A correlation in the Ising ferromagnet on the ruby lattice with two types of bond

The infinite ruby lattice has sites A to F in each cell (x,y). With a bare letter meaning cell 0, the bonds of type 1 are the translates of A–B, A–C, A–D(−1,0), A–E(0,−1), B–C, B–D, B–F(0,−1), C–E and C–F(−1,0); those of type 2 are the translates of D–E, D–F and E–F. Each site has a spin + or −, and δᵢⱼ is 1 for equal spins and 0 otherwise. The Boltzmann weight has a factor (3/2)^δᵢⱼ for each bond of type 1 and (5/2)^δᵢⱼ for each bond of type 2. Up to a shift of the energy's zero, that is H = −ΣJσᵢσⱼ with βJ₁ = 0.203 and βJ₂ = 0.458. Bound ⟨δᵢⱼ⟩ on sites A and D(−1,0), averaged over the lattice's symmetries, in any periodic Gibbs state.

Bounds are rounded outwards (lower ones down, upper ones up), and the gaps between them come from the printed numbers.

Averaging over lattice symmetries and reversing all spins keeps a state Gibbs. In a Gibbs state any finite set of free sites has Boltzmann probabilities given its boundary (the Dobrushin–Lanford–Ruelle equations), but the boundary's distribution is unknown. So any quantity's average lies between its least and greatest conditional mean, and terms that average to zero by symmetry may be added to it first. The tables give these conditional means, with one boundary state for each distinct row of means, and in each ⟨X⟩ is the wanted average.

Let site 0 = A be free, with the boundary 1 = B, 2 = C, 3 = D(−1,0), 4 = E(0,−1). Take X = (δ₀₃ + δ₀₄)/2, Y = (δ₀₁ + δ₀₂)/2 and V = δ₁₂. By symmetry ⟨Y⟩ = ⟨V⟩.
boundary | odds +:− | X | Y | V | X + (1/5)(Y − V)
++++ | 81:16 | 81/97 | 81/97 | 1 | 389/485
+++− | 9:4 | 1/2 | 9/13 | 1 | 0.438
++−− | 1:1 | 1/2 | 1/2 | 1 | 0.400
+−++ | 9:4 | 9/13 | 1/2 | 0 | 0.792
+−+− | 1:1 | 1/2 | 1/2 | 0 | 0.600
X is least at +++−, ++−− and +−+−, so ⟨X⟩ ≥ 1/2. X + (1/5)(Y − V) is greatest at ++++, so ⟨X⟩ ≤ 389/485.

Let sites 0 = D(−1,0) and 1 = A be free, with the boundary 2 = B(−1,0), 3 = E(−1,0), 4 = F(−1,0), 5 = B, 6 = C, 7 = E(0,−1). Take X = δ₀₁, Y = δ₁₇ and V = δ₄₆. By symmetry ⟨X⟩ = ⟨Y⟩ and ⟨X⟩ = ⟨V⟩.
boundary | odds ++:+−:−+:−− | X | Y | V | X − (2/5)(X − Y) + (1/60)(X − V) | X + (3/11)(X − Y) + (1/8)(X − V)
++++++ | 2025:400:144:64 | 0.793 | 0.824 | 1 | 0.802 | 0.759
+++++− | 225:100:16:16 | 241/357 | 116/357 | 1 | 0.530 | 0.730
++++−+ | 225:100:16:16 | 241/357 | 241/357 | 0 | 0.686 | 0.759
++++−− | 225:225:16:36 | 261/502 | 261/502 | 0 | 0.529 | 0.585
+++−++ | 225:100:16:16 | 241/357 | 241/357 | 1 | 0.670 | 0.634
+++−+− | 225:225:16:36 | 261/502 | 261/502 | 1 | 0.512 | 0.460
+++−−+ | 225:225:16:36 | 261/502 | 241/502 | 0 | 0.513 | 0.596
+++−−− | 900:2025:64:324 | 0.3695 | 0.7090 | 0 | 0.511 | 0.323
++−+++ | 81:16:36:16 | 97/149 | 117/149 | 0 | 0.716 | 0.696
++−++− | 9:4:4:4 | 13/21 | 8/21 | 0 | 0.534 | 67/88
++−+−+ | 9:4:4:4 | 13/21 | 13/21 | 1 | 0.613 | 0.571
++−+−− | 9:9:4:9 | 18/31 | 18/31 | 1 | 0.574 | 0.528
++−−++ | 9:4:4:4 | 13/21 | 13/21 | 0 | 0.629 | 0.696
++−−+− | 9:9:4:9 | 18/31 | 18/31 | 0 | 0.590 | 0.653
++−−−+ | 9:9:4:9 | 18/31 | 13/31 | 1 | 947/1860 | 0.572
++−−−− | 36:81:16:81 | 117/214 | 81/107 | 1 | 0.623 | 0.433
+−++++ | 81:16:36:16 | 97/149 | 117/149 | 1 | 0.699 | 0.571
+−+++− | 9:4:4:4 | 13/21 | 8/21 | 1 | 0.517 | 0.636
+−+−−+ | 9:9:4:9 | 18/31 | 13/31 | 0 | 0.526 | 0.697
+−+−−− | 36:81:16:81 | 117/214 | 81/107 | 0 | 0.640 | 0.558
+−−+++ | 81:16:225:100 | 181/422 | 153/211 | 0 | 0.555 | 0.402
+−−++− | 9:4:25:25 | 34/63 | 29/63 | 0 | 0.517 | 0.629
+−−+−+ | 9:4:25:25 | 34/63 | 34/63 | 1 | 0.532 | 0.482
+−−+−− | 36:36:100:225 | 261/397 | 261/397 | 1 | 0.652 | 0.615
+−−−++ | 9:4:25:25 | 34/63 | 34/63 | 0 | 0.549 | 0.607
+−−−+− | 36:36:100:225 | 261/397 | 261/397 | 0 | 0.668 | 0.740
+−−−−+ | 36:36:100:225 | 261/397 | 136/397 | 1 | 0.526 | 0.700
+−−−−− | 144:324:400:2025 | 0.7497 | 0.8120 | 1 | 0.770 | 0.701
X − (2/5)(X − Y) + (1/60)(X − V) is least at ++−−−+, so ⟨X⟩ ≥ 947/1860. X + (3/11)(X − Y) + (1/8)(X − V) is greatest at ++−++−, so ⟨X⟩ ≤ 67/88.

Using every such identity gives a linear program for the boundary states' probabilities. Each row below adds one set of free sites, which replaces any that it contains. Gaps are relative to |⟨δᵢⱼ⟩ − 1/2|, the distance from random states, which is 0.116 at the last row's midpoint.
region added | unknowns | ⟨δᵢⱼ⟩ ≥ | ⟨δᵢⱼ⟩ ≤ | gap | time
each single site | 12 | 0.500 | 0.800 | 259% | 0.03 s
A, B | 16 | 0.500 | 0.740 | 207% | 0.03 s
D, E | 20 | 0.500 | 0.735 | 203% | 0.03 s
D(−1,0), A | 52 | 0.532 | 0.717 | 159% | 0.05 s
E(0,−1), A, B | 42 | 0.555 | 0.710 | 134% | 0.04 s
D(−1,0), F(−1,0), A | 64 | 0.559 | 0.710 | 130% | 0.06 s
E(0,−1), F(0,−1), A, B | 20 | 0.559 | 0.710 | 130% | 0.01 s
D(−1,0), F(−1,0), A, B, C | 36 | 0.572 | 0.685 | 97% | 0.02 s
D(0,−1), F(0,−1), A(1,−1), C(1,−1), A, B | 164 | 0.600 | 0.630 | 26% | 0.2 s
D(0,−1), E(0,−1), F(0,−1), A(1,−1), C(1,−1), A, B | 108 | 0.601 | 0.630 | 25% | 0.1 s

In row 10, the range is [0.584, 0.688] from one region and its own symmetries alone, the same with identities between single sites and [0.600, 0.630] with those between pairs. With the weight (3/2)^(δᵢⱼ) changed to w^(δᵢⱼ), row 10 gives [0.534, 0.536] at w = 8/7, [0.557, 0.562] at w = 5/4, [0.649, 0.793] at w = 2 and [0.679, 0.952] at w = 3.